CO¹³⁺ at a bond length of 0.15 in a magnetic field of 30, m = −1: a two-sided bound from Temple's inequality, and the terms that raise the lower bound

An electron moves around two fixed nuclei on the z axis: A, of charge 8, at z = −0.075, and B, of charge 6, at z = 0.075. Its distances are a from A, b from B and ρ from the axis. A magnetic field of strength 30 is parallel to z. In the symmetric gauge, and with spin left out, it adds 30²/8 times the squared distance from the axis, and 30/2 times the angular momentum about it. E is the lowest level with angular momentum −1 about the z axis. In atomic units, without the constant Coulomb energy between A and B,
  H = −∇²/2 + V, with V = −8/a − 6/b − 15 + 225ρ²/2.
The task is to bound E from both sides, without a basis set. Proved bounds are rounded outwards at each step, starting from unrounded values. The window and the final percentages come from the printed energies, and a number after “at most” is rounded up.

Use the prolate spheroidal coordinates λ = 20(a + b)/3 and μ = 20(a − b)/3, and let p = λ² − μ², so that λ ≥ 1, −1 ≤ μ ≤ 1 and V = 81(1 − μ²)(λ² − 1)/128 − 15 − 560λ/(3p) + 80μ/(3p). The lowest state is unique and has no nodes beyond those that its symmetry forces, so it is χ times a function of λ and μ, where χ = x − iy. As ∇²χ = 0, ∇²(χf) = χΔf, where Δf = ∇²f + 2∇χ·∇f/χ. Then
  |∇λ|² = 1600(λ² − 1)/(9p), |∇μ|² = 1600(1 − μ²)/(9p), ∇λ·∇μ = 0, Δλ = 6400λ/(9p), Δμ = −6400μ/(9p).

Let E₁ be the next level among states of this form, or the start of their continuum if there is none. On these states (H − E)(H − E₁) ≥ 0, as no level lies between. For a trial state with mean ⟨H⟩ < E₁ and variance σ² = ⟨H²⟩ − ⟨H⟩², that gives
  ⟨H⟩ − σ²/(E₁ − ⟨H⟩) ≤ E ≤ ⟨H⟩ (Temple's inequality).
E₁ may be replaced by a proved lower bound that is still above ⟨H⟩, but not by a variational estimate, which is too high. So first bound E₁ from below.

Share the kinetic energy between K = −κ∇²/2 − 8/a − 6/b and L = −η²∇²/2 + 225ρ²/2 − 15, with κ + η² = 1.
Take K first. Give the nuclei shares κ₁ and κ₂ of the kinetic energy, with κ₁ + κ₂ = κ. The two parts are hydrogen-like, with levels −32/(κ₁n²) and −18/(κ₂n²) for n ≥ 2. At the best split, these add up to −(8/n₁ + 6/n₂)²/(2κ). By Weyl's inequality, n₁ = n₂ = 2 bounds the lowest level, and n₁ = 3, n₂ = 2 the second. So its two lowest levels are at least K₀ = −49/(2κ) and K₁ = −289/(18κ).
Now take L. This is an oscillator with frequencies 15η across the axis and 0 along it, whose potential is lowest at −15. Motion along the axis is free, so the spectrum is continuous from its lowest point. So its two lowest levels are at least L₀ = 30η − 15 and L₁ = 30η − 15.
By Weyl's inequality, E₁ is at least K₁ + L₀ and at least K₀ + L₁. Scan η from 0 to 0.95 in steps of 0.05. Some of the results, including the best, are:
  η | K₁ + L₀ | K₀ + L₁
  0 | −31.1 | −39.5
  0.3 | −23.7 | −33.0
  0.6 | −22.1 | −35.3
  0.9 | −72.6 | −117.0
  0.5 | −21.5 | −32.7
The best is η = 0.5, which proves E₁ ≥ −21.5.

So use E₁ ≥ −21.5. Now take ψ = χP exp(−S). For any function g,
  H(χg exp(−S)) = χ(Wg + ∇S·∇g − Δg/2) exp(−S), with W = V + ΔS/2 − |∇S|²/2.
The variance is the mean square of Hψ/ψ − ⟨H⟩, the deviation of the local energy. Each round shows how much of it lies in a few regions, but chooses its term by scanning a fixed list of 23 terms for P and 5 for S, with S limited to three terms in all. A constant in a denominator is tried at two values, and the better is used. Terms are ranked by the lower bound that they give. The best term, one of the next four, the one with the lowest ⟨H⟩ and a few drawn at random are shortlisted and optimized more thoroughly, and the best of them is kept. A large variational calculation, which is no part of the proof, is done first to set the regions and the constants, to measure gains and to judge when to stop.
The tables below are only computed. Those of the shortlists use unrounded values, and leave out near-ties with the best. For each state that is kept, P is optimized again after S is rounded, and ⟨H⟩ and σ² are enclosed by quadrature with rigorous error bounds.

Start with S = 0.64λ + 0.08μ and P = 1.
Then ⟨H⟩ ≈ −26.815 and σ² ≤ 65.8. Temple's correction is at most 65.8/5.31 ≤ 12.4, which proves −39.3 ≤ E ≤ −26.81.

Round 1. Of five regions, which may overlap, those with the most variance are:
  region | probability | share of σ² | mean deviation there
  a < 0.15 | 9% | 27% | 10
  b < 0.1 | 2% | 12% | 19
  λ > 6.17 | 12% | 46% | 10
With S = αλ + βμ, some shortlisted terms for P have these values of ∇S·∇g − Δg/2:
  g = λ(1 − μ²)(λ² − 1): (6400(λ − 2λ³ + λ³μ²) + 1600α(1 − 4λ² − μ² + 3λ⁴ + 4λ²μ² − 3λ⁴μ²) + 3200β(λμ − λ³μ − λμ³ + λ³μ³))/(9p)
  g = 1/(10 + λ): (1600α(1 − λ²)/(10 + λ)² + 3200λ/(10 + λ)² + 1600(1 − λ²)/(10 + λ)³)/(9p)
  g = 1/λ²: (4800/λ⁴ + 3200α/λ³ + 1600/λ² − 3200α/λ)/(9p)
  g = λμ: (1600αμ(λ² − 1) + 1600βλ(1 − μ²))/(9p)
  g = λ³: (4800(λ − 3λ³) + 4800α(λ⁴ − λ²))/(9p)
With all the parameters optimized again for each shortlisted term:
  term | its coefficient | ⟨H⟩ | σ² | lower bound
  λ(1 − μ²)(λ² − 1) in P | −0.00056 | −27.294 | 33.8 | −33.13
  1/(10 + λ) in P | −8.8 | −27.337 | 20.5 | −30.85
  1/λ² in P | −0.16 | −26.984 | 50.3 | −36.15
  (1 − μ²)(λ² − 1) in S | 0.023 | −27.618 | 4.14 | −28.29
  λμ in P | no gain (meaning under about 1% of what is left to gain)
  λ³ in P | −0.00049 | −27.201 | 36.8 | −33.66
Keep (1 − μ²)(λ² − 1) in S. Rounded, S = 0.484λ + 0.08μ + 0.023(1 − μ²)(λ² − 1) and P = 1.
Then ⟨H⟩ ≈ −27.6211 and σ² ≤ 4.16. Temple's correction is at most 4.16/6.12 ≤ 0.680, which proves −28.302 ≤ E ≤ −27.621.

Round 2. Of five regions, which may overlap, those with the most variance are:
  region | probability | share of σ² | mean deviation there
  λ > 6.17 | 11% | 40% | 3.0
  μ < −0.7 | 10% | 21% | 2.3
  μ > 0.7 | 8% | 18% | 2.3
With S = αλ + βμ + γ(1 − μ²)(λ² − 1), some shortlisted terms for P have these values of ∇S·∇g − Δg/2:
  g = 1/(10 + λ): (−1600α(λ² − 1)/(10 + λ)² + 3200λ/(10 + λ)² − 3200γλ(1 − μ²)(λ² − 1)/(10 + λ)² − 1600(λ² − 1)/(10 + λ)³)/(9p)
  g = λ²: (1600(1 − 5λ²) + 3200α(λ³ − λ) − 6400γ(λ² − λ⁴ − λ²μ² + λ⁴μ²))/(9p)
  g = λ³: (4800(λ − 3λ³) + 4800α(λ⁴ − λ²) − 9600γ(λ³ − λ⁵ − λ³μ² + λ⁵μ²))/(9p)
  g = μ⁴: (3200(7μ⁴ − 3μ²) + 6400β(μ³ − μ⁵) + 12800γ(λ² − 1)(μ⁶ − μ⁴))/(9p)
With all the parameters optimized again for each shortlisted term:
  term | its coefficient | ⟨H⟩ | σ² | lower bound
  1/(10 + λ) in P | −6.5 | −27.6972 | 1.69 | −27.969
  λ² in P | −0.0056 | −27.7088 | 0.873 | −27.849
  λ³ in P | −0.00043 | −27.6989 | 1.41 | −27.926
  (1 − μ²)(λ² − 1)/λ in P | 0.031 | −27.6824 | 2.12 | −28.025
  μ⁴ in P | no gain
Keep λ² in P. Rounded, S = 0.47λ + 0.08μ + 0.018(1 − μ²)(λ² − 1) and P = 1 − 0.0055λ².
Then ⟨H⟩ ≈ −27.7092 and σ² ≤ 0.882. Temple's correction is at most 0.882/6.20 ≤ 0.143, which proves −27.853 ≤ E ≤ −27.709.

Round 3. Of five regions, which may overlap, those with the most variance are:
  region | probability | share of σ² | mean deviation there
  a < 0.15 | 8% | 26% | 0.8
  λ > 6.17 | 9% | 30% | 0.8
  μ < −0.7 | 9% | 20% | 0.6
With S = αλ + βμ + γ(1 − μ²)(λ² − 1), some shortlisted terms for P have these values of ∇S·∇g − Δg/2:
  g = μ²: (1600(5μ² − 1) + 3200β(μ − μ³) + 6400γ(λ² − 1)(μ⁴ − μ²))/(9p)
  g = μ²/λ: (1600(7μ² − 1)/λ − 1600μ²(λ² − 1)/λ³ + 3200β(μ − μ³)/λ + 9600γ(λ² − 1)(μ⁴ − μ²)/λ − 1600αμ²(λ² − 1)/λ²)/(9p)
  g = λ²μ²: (1600(μ² − λ²) + 3200α(λ³μ² − λμ²) + 3200β(λ²μ − λ²μ³))/(9p)
With all the parameters optimized again for each shortlisted term:
  term | its coefficient | ⟨H⟩ | σ² | lower bound
  μ² in P | 0.0086 | −27.7073 | 0.828 | −27.841
  λ³ in P | 0.00052 | −27.7148 | 0.475 | −27.791
  1/(10 + λ) in P | −4.2 | −27.7139 | 0.594 | −27.809
  μ²/λ in P | 0.018 | −27.7074 | 0.747 | −27.828
  λ²μ² in P | −0.00083 | −27.7088 | 0.859 | −27.847
Keep λ³ in P. Rounded, S = 0.45λ + 0.08μ + 0.016(1 − μ²)(λ² − 1) and P = 1 − 0.012λ² + 0.00051λ³.
Then ⟨H⟩ ≈ −27.71396 and σ² ≤ 0.492. Temple's correction is at most 0.492/6.21 ≤ 0.0793, which proves −27.7933 ≤ E ≤ −27.7139.

Round 4. Of five regions, which may overlap, those with the most variance are:
  region | probability | share of σ² | mean deviation there
  a < 0.15 | 8% | 31% | 0.3
  λ > 6.17 | 8% | 33% | −0.1
  μ < −0.7 | 9% | 32% | within ±0.05
With S = αλ + βμ + γ(1 − μ²)(λ² − 1), some shortlisted terms for P have these values of ∇S·∇g − Δg/2:
  g = 1/λ²: (−4800(λ² − 1)/λ⁴ − 3200α(λ² − 1)/λ³ + 6400/λ² − 6400γ(1 − μ²)(λ² − 1)/λ²)/(9p)
  g = λμ⁴: (9600λ(2μ⁴ − μ²) + 6400βλ(μ³ − μ⁵) + 9600γλ(λ² − 1)(μ⁶ − μ⁴) + 1600αμ⁴(λ² − 1))/(9p)
With all the parameters optimized again for each shortlisted term:
  term | its coefficient | ⟨H⟩ | σ² | lower bound
  μ²/λ in P | 0.023 | −27.7146 | 0.266 | −27.757
  λ²μ² in P | 0.0015 | −27.7175 | 0.353 | −27.774
  1/λ² in P | 0.0070 | −27.7149 | 0.462 | −27.789
  λμ⁴ in P | 0.0028 | −27.7148 | 0.452 | −27.788
  λ(1 − μ²)(λ² − 1) in P | −0.00012 | −27.7175 | 0.374 | −27.778
Keep μ²/λ in P, although λ(1 − μ²)(λ² − 1) in P gives a lower ⟨H⟩. Rounded, S = 0.446λ + 0.078μ + 0.016(1 − μ²)(λ² − 1) and P = 1 − 0.0124λ² + 0.00055λ³ + 0.02μ²/λ.
Then ⟨H⟩ ≈ −27.71487 and σ² ≤ 0.270. Temple's correction is at most 0.270/6.21 ≤ 0.0435, which proves −27.7584 ≤ E ≤ −27.7148.

Round 5. Of five regions, which may overlap, those with the most variance are:
  region | probability | share of σ² | mean deviation there
  λ > 6.17 | 8% | 56% | 0.1
  μ < −0.7 | 9% | 35% | 0.2
  μ > 0.7 | 7% | 28% | 0.3
With all the parameters optimized again for each shortlisted term:
  term | its coefficient | ⟨H⟩ | σ² | lower bound
  λμ⁴ in P | −0.0011 | −27.71455 | 0.263 | −27.7569
  λ²μ² in P | 0.0012 | −27.71717 | 0.178 | −27.7458
  μ² in P | −0.020 | −27.71578 | 0.226 | −27.7521
  λ(1 − μ²)(λ² − 1) in P | −0.00011 | −27.71746 | 0.161 | −27.7433
Keep λ(1 − μ²)(λ² − 1) in P. Rounded, S = 0.449λ + 0.078μ + 0.015(1 − μ²)(λ² − 1) and P = 1 − 0.0127λ² + 0.00065λ³ + 0.023μ²/λ − 0.00012λ(1 − μ²)(λ² − 1).
Then ⟨H⟩ ≈ −27.71734 and σ² ≤ 0.166. Temple's correction is at most 0.166/6.21 ≤ 0.0268, which proves −27.7442 ≤ E ≤ −27.7173.

Round 6. Of five regions, which may overlap, those with the most variance are:
  region | probability | share of σ² | mean deviation there
  λ > 6.17 | 9% | 63% | 0.1
  μ < −0.7 | 9% | 29% | 0.11
  μ > 0.7 | 7% | 23% | 0.19
With S = αλ + βμ + γ(1 − μ²)(λ² − 1), some shortlisted terms for P have these values of ∇S·∇g − Δg/2:
  g = (1 − μ²)(λ² − 1): (6400(μ² − λ²) − 3200α(λ − λ³ − λμ² + λ³μ²) + 3200β(μ − λ²μ − μ³ + λ²μ³) − 6400γ(λ² − μ² − λ⁴ + μ⁴ + λ⁴μ² − λ²μ⁴))/(9p)
With all the parameters optimized again for each shortlisted term:
  term | its coefficient | ⟨H⟩ | σ² | lower bound
  (1 − μ²)(λ² − 1)/λ in P | 0.0078 | −27.71842 | 0.112 | −27.7365
  λ²μ² in P | −0.0095 | −27.71876 | 0.0818 | −27.7319
  1/(10 + λ − μ) in P | −1.2 | −27.71748 | 0.155 | −27.7425
  (1 − μ²)(λ² − 1) in P | 0.012 | −27.71882 | 0.0627 | −27.7289
Keep (1 − μ²)(λ² − 1) in P. Rounded, S = 0.455λ + 0.078μ + 0.024(1 − μ²)(λ² − 1) and P = 1 − 0.012λ² + 0.00062λ³ + 0.026μ²/λ − 0.00094λ(1 − μ²)(λ² − 1) + 0.012(1 − μ²)(λ² − 1).
Then ⟨H⟩ ≈ −27.71881 and σ² ≤ 0.0634. Temple's correction is at most 0.0634/6.21 ≤ 0.0103, which proves −27.7292 ≤ E ≤ −27.7188.

Round 7. Of five regions, which may overlap, those with the most variance are:
  region | probability | share of σ² | mean deviation there
  λ > 6.17 | 9% | 44% | 0.03
  μ < −0.7 | 9% | 27% | −0.05
  μ > 0.7 | 7% | 22% | 0.02
With S = αλ + βμ + γ(1 − μ²)(λ² − 1), some shortlisted terms for P have these values of ∇S·∇g − Δg/2:
  g = λ: (1600α(λ² − 1) − 3200λ + 3200γλ(1 − μ²)(λ² − 1))/(9p)
  g = 1/λ: (−1600(λ² − 1)/λ³ − 1600α(λ² − 1)/λ² + 3200/λ − 3200γ(1 − μ²)(λ² − 1)/λ)/(9p)
  g = λμ: (1600αμ(λ² − 1) + 1600βλ(1 − μ²))/(9p)
  g = μ: (1600β(1 − μ²) + 3200γ(λ² − 1)(μ³ − μ) + 3200μ)/(9p)
With all the parameters optimized again for each shortlisted term:
  term | its coefficient | ⟨H⟩ | σ² | lower bound
  λ in P | 0.42 | −27.71910 | 0.0306 | −27.7240
  1/λ in P | −0.0096 | −27.71888 | 0.0579 | −27.7282
  λμ in P | −0.0015 | −27.71905 | 0.0581 | −27.7284
  1/(10 + λ) in P | −8.1 | −27.71906 | 0.0334 | −27.7244
  μ in P | no gain
  λ²μ² in P | 0.015 | −27.71879 | 0.0515 | −27.7271
Keep λ in P. Rounded, S = 0.81λ + 0.078μ + 0.023(1 − μ²)(λ² − 1) and P = 1 + 0.0326λ² + 0.0068λ³ + 0.037μ²/λ + 0.0079λ(1 − μ²)(λ² − 1) − 0.0005(1 − μ²)(λ² − 1) + 0.43λ.
Then ⟨H⟩ ≈ −27.719107 and σ² ≤ 0.0314. Temple's correction is at most 0.0314/6.21 ≤ 0.00506, which proves −27.72417 ≤ E ≤ −27.71910.

Round 8. Of five regions, which may overlap, those with the most variance are:
  region | probability | share of σ² | mean deviation there
  λ > 6.17 | 9% | 43% | −0.09
  μ < −0.7 | 9% | 17% | −0.07
  μ > 0.7 | 7% | 16% | 0.01
With S = αλ + βμ + γ(1 − μ²)(λ² − 1), some shortlisted terms for P have these values of ∇S·∇g − Δg/2:
  g = 1/(2 + λ): (−1600α(λ² − 1)/(2 + λ)² + 3200λ/(2 + λ)² − 3200γλ(1 − μ²)(λ² − 1)/(2 + λ)² − 1600(λ² − 1)/(2 + λ)³)/(9p)
  g = λμ²: (1600λ(3μ² − 1) + 3200βλ(μ − μ³) + 3200γλ(λ² − 1)(μ⁴ − μ²) + 1600αμ²(λ² − 1))/(9p)
With all the parameters optimized again for each shortlisted term:
  term | its coefficient | ⟨H⟩ | σ² | lower bound
  1/(2 + λ) in P | 2.7 | −27.71915 | 0.0261 | −27.7233
  λμ² in P | 0.021 | −27.71925 | 0.0213 | −27.7227
  μ in P | 0.013 | −27.71932 | 0.0258 | −27.7235
  (1 − μ²)²(λ² − 1)² in P | 0.00021 | −27.71925 | 0.0222 | −27.7228
  1/(10 + λ − μ) in P | 1.2 | −27.71929 | 0.0264 | −27.7235
Keep λμ² in P, although μ in P gives a lower ⟨H⟩. Rounded, S = 0.57λ + 0.078μ + 0.021(1 − μ²)(λ² − 1) and P = 1 − 0.0101λ² + 0.00022λ³ + 0.003μ²/λ − 0.00157λ(1 − μ²)(λ² − 1) + 0.0198(1 − μ²)(λ² − 1) + 0.097λ + 0.021λμ².
Then ⟨H⟩ ≈ −27.719260 and σ² ≤ 0.0218. Temple's correction is at most 0.0218/6.21 ≤ 0.00352, which proves −27.72279 ≤ E ≤ −27.71926.
Only eight rounds were planned, so stop here.

The window is 0.0035 wide, at most 8.3×10⁻⁵ of the binding energy below the continuum for this symmetry at 15. The large variational calculation gives E ≈ −27.71964 and E₁ ≤ −9 (computed). So 89% of the window lies below E, and a better bound on E₁ could cut Temple's correction by at most 67%.